Conserved strings in an Ising–XXZ model on an open chain of four sites

Each site has a spin ½ with Pauli matrices X, Y, Z, and a string is a product of these. Find the lowest eigenvalue E₀, and the next, of
  (a) H = 2Z₁Z₂ + 2Z₂Z₃ + 2Z₃Z₄ + X₁X₂ + Y₁Y₂ + X₃X₄ + Y₃Y₄
  (b) H = −Z₁Z₂ − Z₂Z₃ − Z₃Z₄ + 2X₃X₄ + 2Y₃Y₄ + 2X₁X₂ + 2Y₁Y₂
  (c) H = −3Z₁Z₂ − Z₂Z₃ − 3Z₃Z₄ + 3X₁X₂ + 3Y₁Y₂ + 3X₃X₄ + 3Y₃Y₄
  (d) H = Z₁Z₂ + Z₂Z₃ + Z₃Z₄ + 2X₁X₂ + 2Y₁Y₂ + 2X₃X₄ + 2Y₃Y₄

Lower bounds are rounded down. Percentages come from the rounded numbers as printed.

(a) A sum Σ aP of mutually anticommuting strings squares to Σ a², so it is at least −√(Σ a²). Splitting the terms into such groups,
  2Z₂Z₃ + X₃X₄ ≥ −√(4 + 1) = −√5
  X₁X₂ + 2Z₁Z₂ + Y₁Y₂ + 2Z₃Z₄ + Y₃Y₄ ≥ −7 (term by term)
and E₀ ≥ −7 − √5 ≥ −9.2361.

The independent strings q₁ = Z₁Z₂, q₂ = Z₃Z₄ and q₃ = X₁X₂X₃X₄ commute with each other and with every term, so each can be set to ±1. Since Y₁Y₂ = −q₁·X₁X₂, X₃X₄ = q₃·X₁X₂, Y₃Y₄ = −q₂q₃·X₁X₂, Z₁Z₂ = q₁, Z₃Z₄ = q₂,
  H = 2q₁ + 2q₂ + 2Z₂Z₃ + (1 − q₁ + q₃ − q₂q₃)X₁X₂.
Here Z₂Z₃ and X₁X₂ anticommute. In a sector their sum is traceless, and gives a square root with either sign.

Each row is a sector. Its lowest level is the constant, if any, minus the length of each vector of coefficients.
q₁ q₂ q₃ | constant | coefficients of Z₂Z₃, X₁X₂ | lowest level
+ + + | 4 | (2, 0) | 2
+ + − | 4 | (2, 0) | 2
+ − + | 0 | (2, 2) | −2√2 ≈ −2.828
+ − − | 0 | (2, −2) | −2√2 ≈ −2.828
− + + | 0 | (2, 2) | −2√2 ≈ −2.828
− + − | 0 | (2, 2) | −2√2 ≈ −2.828
− − + | −4 | (2, 4) | −4 − 2√5 ≈ −8.472
− − − | −4 | (2, 0) | −6

Each choice of the q's and of the roots' signs holds one state. So E₀ = −4 − 2√5 ≈ −8.4721, with one state. The next level is −6, and the gap is −2 + 2√5 ≈ 2.4721. The first bound was 9.0% too low.

(b) Grouping the terms,
  −Z₂Z₃ + 2X₃X₄ ≥ −√(1 + 4) = −√5
  2X₁X₂ − Z₁Z₂ + 2Y₁Y₂ − Z₃Z₄ + 2Y₃Y₄ ≥ −8 (term by term)
and E₀ ≥ −8 − √5 ≥ −10.2361.

Since Y₃Y₄ = −q₂·X₃X₄, X₁X₂ = q₃·X₃X₄, Y₁Y₂ = −q₁q₃·X₃X₄, Z₁Z₂ = q₁, Z₃Z₄ = q₂,
  H = −q₁ − q₂ − Z₂Z₃ + (2 − 2q₂ + 2q₃ − 2q₁q₃)X₃X₄.
Here Z₂Z₃ and X₃X₄ anticommute. In a sector their sum is traceless, and gives a square root with either sign.

q₁ q₂ q₃ | constant | coefficients of Z₂Z₃, X₃X₄ | lowest level
+ + + | −2 | (−1, 0) | −3
+ + − | −2 | (−1, 0) | −3
+ − + | 0 | (−1, 4) | −√17 ≈ −4.123
+ − − | 0 | (−1, 4) | −√17 ≈ −4.123
− + + | 0 | (−1, 4) | −√17 ≈ −4.123
− + − | 0 | (−1, −4) | −√17 ≈ −4.123
− − + | 2 | (−1, 8) | 2 − √65 ≈ −6.062
− − − | 2 | (−1, 0) | 1

Each choice of the q's and of the roots' signs holds one state. So E₀ = 2 − √65 ≈ −6.0623, with one state. The next level is −√17, and the gap is −2 − √17 + √65 ≈ 1.9392. The first bound was 69% too low.

(c) Grouping the terms,
  −Z₂Z₃ + 3X₃X₄ ≥ −√(1 + 9) = −√10
  3X₁X₂ − 3Z₁Z₂ + 3Y₁Y₂ − 3Z₃Z₄ + 3Y₃Y₄ ≥ −15 (term by term)
and E₀ ≥ −15 − √10 ≥ −18.1623.

Since Y₁Y₂ = −q₁·X₁X₂, X₃X₄ = q₃·X₁X₂, Y₃Y₄ = −q₂q₃·X₁X₂, Z₁Z₂ = q₁, Z₃Z₄ = q₂,
  H = −3q₁ − 3q₂ − Z₂Z₃ + (3 − 3q₁ + 3q₃ − 3q₂q₃)X₁X₂.
Here Z₂Z₃ and X₁X₂ anticommute. In a sector their sum is traceless, and gives a square root with either sign.

q₁ q₂ q₃ | constant | coefficients of Z₂Z₃, X₁X₂ | lowest level
+ + + | −6 | (−1, 0) | −7
+ + − | −6 | (−1, 0) | −7
+ − + | 0 | (−1, 6) | −√37 ≈ −6.083
+ − − | 0 | (−1, −6) | −√37 ≈ −6.083
− + + | 0 | (−1, 6) | −√37 ≈ −6.083
− + − | 0 | (−1, 6) | −√37 ≈ −6.083
− − + | 6 | (−1, 12) | 6 − √145 ≈ −6.042
− − − | 6 | (−1, 0) | 5

Each choice of the q's and of the roots' signs holds one state. So E₀ = −7, with two states. The next level is −√37, and the gap is 7 − √37 ≈ 0.9172. The first bound was 159% too low.

(d) Grouping the terms,
  Z₂Z₃ + 2X₃X₄ ≥ −√(1 + 4) = −√5
  2X₁X₂ + Z₁Z₂ + 2Y₁Y₂ + Z₃Z₄ + 2Y₃Y₄ ≥ −8 (term by term)
and E₀ ≥ −8 − √5 ≥ −10.2361.

As before,
  H = q₁ + q₂ + Z₂Z₃ + (2 − 2q₁ + 2q₃ − 2q₂q₃)X₁X₂.

q₁ q₂ q₃ | constant | coefficients of Z₂Z₃, X₁X₂ | lowest level
+ + + | 2 | (1, 0) | 1
+ + − | 2 | (1, 0) | 1
+ − + | 0 | (1, 4) | −√17 ≈ −4.123
+ − − | 0 | (1, −4) | −√17 ≈ −4.123
− + + | 0 | (1, 4) | −√17 ≈ −4.123
− + − | 0 | (1, 4) | −√17 ≈ −4.123
− − + | −2 | (1, 8) | −2 − √65 ≈ −10.062
− − − | −2 | (1, 0) | −3

Each choice of the q's and of the roots' signs holds one state. So E₀ = −2 − √65 ≈ −10.0623, with one state. The next level is −√17, and the gap is 2 − √17 + √65 ≈ 5.9392. The first bound was 1.7% too low.